Ground-state bootstrap of a soft mode with two components

On the whole of ℝ², with ħ = 1, H = ½(p_x² + p_y²) + V and
  V = 0.5(x² + y²) + 0.5(x² + y²)² − 2x²y² + 0.25(x² + y²)³ − 0.5x − 0.25x².
Bound the ground energy E₀ on both sides.

Bounds, including derived ones, are rounded outwards (lower ones down, upper ones up). Widths and growth factors come from the printed numbers, and keep two significant digits.

Expanded, V = 0.25x⁶ + 0.75x⁴y² + 0.75x²y⁴ + 0.25y⁶ + 0.5x⁴ − x²y² + 0.5y⁴ + 0.25x² + 0.5y² − 0.5x. The ground state is invariant under y → −y. The partial derivatives of V are
  V_x = 1.5x⁵ + 3x³y² + 1.5xy⁴ + 2x³ − 2xy² + 0.5x − 0.5
  V_y = 1.5x⁴y + 3x²y³ + 1.5y⁵ − 2x²y + 2y³ + y
Stationarity, ⟨[H, O]⟩ = 0, gives
  O = xp_x: ⟨p_x²⟩ = 1.5⟨x⁶⟩ + 3⟨x⁴y²⟩ + 1.5⟨x²y⁴⟩ + 2⟨x⁴⟩ − 2⟨x²y²⟩ + 0.5⟨x²⟩ − 0.5⟨x⟩
  O = yp_y: ⟨p_y²⟩ = 1.5⟨x⁴y²⟩ + 3⟨x²y⁴⟩ + 1.5⟨y⁶⟩ − 2⟨x²y²⟩ + 2⟨y⁴⟩ + ⟨y²⟩
  O = p_x: 1.5⟨x⁵⟩ + 3⟨x³y²⟩ + 1.5⟨xy⁴⟩ + 2⟨x³⟩ − 2⟨xy²⟩ + 0.5⟨x⟩ − 0.5 = 0
So E₀ = ⟨ε⟩, with ε = x⁶ + 3x⁴y² + 3x²y⁴ + y⁶ + 1.5x⁴ − 3x²y² + 1.5y⁴ + 0.5x² + y² − 0.75x.

Every state has ⟨O†O⟩ ≥ 0, and the ground state also has ⟨O†[H, O]⟩ ≥ 0, as O cannot lower its energy. For O = ∂_x + W, with a polynomial W, these are ⟨P⟩ ≥ 0 and ⟨N⟩ ≥ 0, where
  P = xV_x + W² − W_x, N = ½V_xx − 2WV_x + 0.5|∇W|², and likewise in the other variables.

From below:
  O = ∂_x − 0.307 + 1.35x + 0.073x² + 0.039y² + 0.555x³ + 0.056xy²: P₁ = 1.808025x⁶ + 3.06216x⁴y² + 1.503136x²y⁴ + 0.08103x⁵ + 0.051466x³y² + 0.004368xy⁴ + 3.503829x⁴ − 1.843106x²y² + 0.001521y⁴ − 0.14367x³ + 0.070916xy² + 0.612678x² − 0.079946y² − 1.4749x − 1.255751
  O = ∂_y + 1.51y − 0.026xy − 0.033x²y + 0.528y³: P₂ = 1.501089x⁴y² + 2.965152x²y⁴ + 1.778784y⁶ + 0.001716x³y² − 0.027456xy⁴ − 2.098984x²y² + 3.59456y⁴ − 0.07852xy² + 0.033x² + 1.6961y² + 0.026x − 1.51
  ε − 0.501P₁ − 0.499P₂ = 0.094179475x⁶ + 0.716814429x⁴y² + 0.767318016x²y⁴ + 0.112386784y⁶ − 0.04059603x⁵ − 0.02664075x³y² + 0.011512176xy⁴ − 0.255418329x⁴ − 1.029210878x²y² − 0.294447461y⁴ + 0.07197867x³ + 0.003652564xy² + 0.176581322x² + 0.193699046y² − 0.0240491x + 1.382621251
This equals 1.379 + Σ vᵀGv, where the positive pivots of G's Gaussian elimination show that it is a sum of squares:
  v = (xy², x³, x², x, 1), G = [0.365118016, 0.1744572145, −0.027620375, −0.250517939, 0.010671282; 0.1744572145, 0.094179475, −0.020298015, −0.1312, 0.0095; −0.027620375, −0.020298015, 0.006981671, 0.026489335, −0.003846; −0.250517939, −0.1312, 0.026489335, 0.184273322, −0.01202455; 0.010671282, 0.0095, −0.003846, −0.01202455, 0.003621251], pivots ≈ 0.37, 0.011, 2.3×10⁻⁴, 1.7×10⁻⁴, 0.0014
  v = (y³, x²y, xy, y), G = [0.112386784, 0.2011, 0.005756088, −0.1472237305; 0.2011, 0.3679, 0.0143, −0.2657; 0.005756088, 0.0143, 0.003225, −0.008845; −0.1472237305, −0.2657, −0.008845, 0.193699046], pivots ≈ 0.11, 0.0081, 9.4×10⁻⁴, 1.7×10⁻⁴
Hence E₀ ≥ 1.379.

From above:
  O = ∂_x + 2.9x: N₃ = −8.7x⁶ − 17.4x⁴y² − 8.7x²y⁴ − 7.85x⁴ + 16.1x²y² + 0.75y⁴ + 0.1x² − y² + 2.9x + 4.455
  O = ∂_y + 2.9y: N₄ = −8.7x⁴y² − 17.4x²y⁴ − 8.7y⁶ + 0.75x⁴ + 16.1x²y² − 7.85y⁴ − x² − 2.8y² + 4.705
  −ε − 0.2N₃ − 0.2N₄ − 0.1V_x = 0.74x⁶ + 2.22x⁴y² + 2.22x²y⁴ + 0.74y⁶ − 0.15x⁵ − 0.3x³y² − 0.15xy⁴ − 0.08x⁴ − 3.44x²y² − 0.08y⁴ − 0.2x³ + 0.2xy² − 0.32x² − 0.24y² + 0.12x − 1.782
This equals −2.3 + Σ vᵀGv:
  v = (xy², x³, y², x², x, 1), G = [2.22, 1.11, −0.075, −0.11, −1.6, 0.03; 1.11, 0.74, −0.04, −0.075, −0.88, 0.02; −0.075, −0.04, 0.6, −0.12, 0.07, −0.2; −0.11, −0.075, −0.12, 1.68, −0.12, −0.77; −1.6, −0.88, 0.07, −0.12, 1.22, 0.06; 0.03, 0.02, −0.2, −0.77, 0.06, 0.518], pivots ≈ 2.2, 0.19, 0.60, 1.6, 0.0064, 0.031
  v = (y³, y), G = [0.74, −0.34; −0.34, 0.16], pivots ≈ 0.74, 0.0038
Hence E₀ ≤ 2.3.

Give weight 1 to x and y and weight 3 to each momentum. Both conditions, for all O up to a total weight, and stationarity, for products of two such O, form a semidefinite program in the moments. Its least and greatest ⟨H⟩ bound E₀, and its duals are checked exactly. The width between the bounds is relative to the zero-point energy, E₀ − min V ≈ 1.58.

constraints | free moments | lower | upper | width | seconds
⟨V⟩ with position moments only | 15 | −0.1529 | none | — | 0.02
weight 3, without ⟨O†[H, O]⟩ ≥ 0 | 14 | 1.382 | none | — | 0.02
weight 3 (12 operators) | 19 | 1.382 | 1.85 | 0.30 | 0.05
weight 4 (21 operators) | 34 | 1.409 | 1.4318 | 0.014 | 0.1
weight 5 (33 operators) | 52 | 1.42216 | 1.42346 | 8.2×10⁻⁴ | 0.3
weight 6 (51 operators) | 70 | 1.422664 | 1.422714 | 3.2×10⁻⁵ | 0.9
weight 7 (75 operators) | 97 | 1.42268217 | 1.42268228 | 7.0×10⁻⁸ | 3

Trial states give E₀ ≤ 1.4244 (Hartree product) and E₀ ≤ 1.42268221 (44 oscillator states a variable). The bootstrap's upper bound passes the first at weight 5.

With constraints left out at weight 5, each bound's distance from the opposite end of the best interval, [1.42268217, 1.42268221], grows by the factor in brackets:

restriction | lower | upper
momenta appear in no product | 1.4184 (×8.2) | 1.73 (×400)
no O above weight 3 mixes variables | 1.403 (×38) | 1.491 (×88)
⟨O†O⟩ only without momenta | 0.97 (×870) | 1.55 (×160)
⟨O†O⟩ only to weight 4 | 1.410 (×24) | 1.4314 (×11)
no O of weight 5 acts on y | 1.4129 (×19) | 1.4317 (×12)

The same constraints bound other means. The further columns are uncertified.

mean of | certified at weight 5 | a loose optimum at weight 3, without ⟨O†[H, O]⟩ ≥ 0 | Hartree product state
x | [0.1476, 0.1493] | 0.16 | 0.15
x² | [0.28892, 0.28986] | 0.30 | 0.29
y² | [0.25865, 0.25941] | 0.27 | 0.26
x²y² | [0.07191, 0.07241] | 0.087 | 0.074
x⁴ | [0.2186, 0.2203] | 0.24 | 0.22
p_x² | [0.9700, 0.9717] | 0.94 | 0.97

The covariance of x² and y² is in [−0.00329, −0.00231], so they are anticorrelated. The variance of x is at least 0.266, so the dipole sum rule makes its polarizability at least 4 × 0.266² ≥ 0.283. The harmonic approximation min V + ½Σω, with min V ≈ −0.153 and ω ≈ 0.79, 1.51, gives 0.997, which is provably too low.